Two electrons on a sphere, between two solvable couplings

Two electrons on the surface of a sphere in ℝ³ have H = −½(∇₁² + ∇₂²) + V, with V = 19/r along the chord r, for unit radius. For a radius of 19 bohr the energy is E/361 hartree. E is the lowest level of symmetry ³Dᵉ, whose states are functions of r times x₁y₁ − x₂y₂.

Bounds are rounded outwards (lower ones down, upper ones up), and λ's fraction of the way between the solvable couplings is rounded down. Relative errors come from the printed numbers.

Write the state as f(r) times the free state with orbital momenta 0 and 2. On f, H = 3 + K + V, and means ⟨…⟩ have the weight r³(4 − r²) on [0, 2]. Here Krᵏ = ¼k(k + 6) rᵏ − k(k + 2) rᵏ⁻². With V = λ/r and ε = E − 3, f = Σcₖrᵏ needs k(k + 2)cₖ = λcₖ₋₁ + [¼(k − 2)(k + 4) − ε]cₖ₋₂, with c₀ = 1.

To end at degree 4 the series needs ε = 10, and then c₁ = (1/3)λ, c₂ = −5/4 + (1/24)λ², c₃ = −(4/15)λ + (1/360)λ³, c₄ = 5/16 − (31/1440)λ² + (1/8640)λ⁴ and c₅ = (283/8400)λ − (11/12600)λ³ + (1/302400)λ⁵. The largest zero of c₅, λ² = 132 + √7236, λ ≈ 14.73312, gives the nodeless ground state f ≈ 1 + 4.911r + 7.794r² + 4.955r³ + 1.093r⁴.

To end at degree 5 the series needs ε = 55/4, and then c₁ = (1/3)λ, c₂ = −55/32 + (1/24)λ², c₃ = −(61/160)λ + (1/360)λ³, c₄ = 715/1024 − (21/640)λ² + (1/8640)λ⁴, c₅ = (17239/179200)λ − (43/28800)λ³ + (1/302400)λ⁵ and c₆ = −3575/65536 + (39289/8601600)λ² − (37/921600)λ⁴ + (1/14515200)λ⁶. The largest zero of c₆, λ ≈ 20.83944, gives likewise f ≈ 1 + 6.946r + 16.38r² + 17.19r³ + 8.277r⁴ + 1.489r⁵.

ε(λ) is concave, being a minimum of linear functions, and λ = 19 lies at least 0.69876 of the way from 14.73312 to 20.83944, so ε ≥ 10 + 0.69876 × 15/4 ≥ 12.620. The two exact states, used as trial states, give the tangents 10 + 4.26688 × 0.623815 ≤ 12.6618 and 55/4 − 1.83944 × 0.605808 ≤ 12.6357, whose slopes are their means of 1/r.

At λ = 19 itself, take ε = 12.56, the best from a scan, and stop at degree 5, working with exact coefficients and rounding only for display:
f ≈ 1 + (19/3)r + 13.472r² + 12.500r³ + 5.0909r⁴ + 0.68862r⁵
(K + V − 12.56)f ≈ 0.05126r⁴ + 0.8195r⁵.
Both are positive, so Barta gives ε ≥ 12.56.
With 13.46 and degree 4:
f ≈ 1 + (19/3)r + 13.359r² + 11.977r³ + 4.2164r⁴
(K + V − 13.46)f ≈ −0.2574r³ − 14.59r⁴.
Their signs differ everywhere, so the mean energy is lower and ε ≤ 13.46.

⟨Krᵏ⟩ = 0 and ⟨r⟩ = 48/35 give ⟨r²⟩ = 2, ⟨r³⟩ = 64/21, ⟨r⁴⟩ = 24/5, ⟨r⁵⟩ = 256/33, ⟨r⁶⟩ = 64/5, ⟨r⁷⟩ = 3072/143 and ⟨r⁸⟩ = 256/7, and so on. So Barta's unrounded f has ⟨f²⟩ ≈ 14624, mean 12.56 + 0.07156183 and variance 0.0002856. The series ends at degree 6 with one change of sign at λ ≈ 17.35, where the second level is therefore at least 18, and it rises with λ, so Temple subtracts 0.0002856/(18 − 12.63156183).

Against the estimate ε ≈ 12.63151829 from 14 powers:
method | ε | relative error
chord | ≥ 12.620 | 0.091%
series of degree 5 | ≥ 12.56 | 0.57%
Temple | ≥ 12.6315086 | 7.7×10⁻⁵%
better tangent | ≤ 12.6357 | 0.033%
series of degree 4 | ≤ 13.46 | 6.6%
mean of Barta's f | ≤ 12.631562 | 0.00035%
Hence 15.6315086 ≤ E ≤ 15.631562.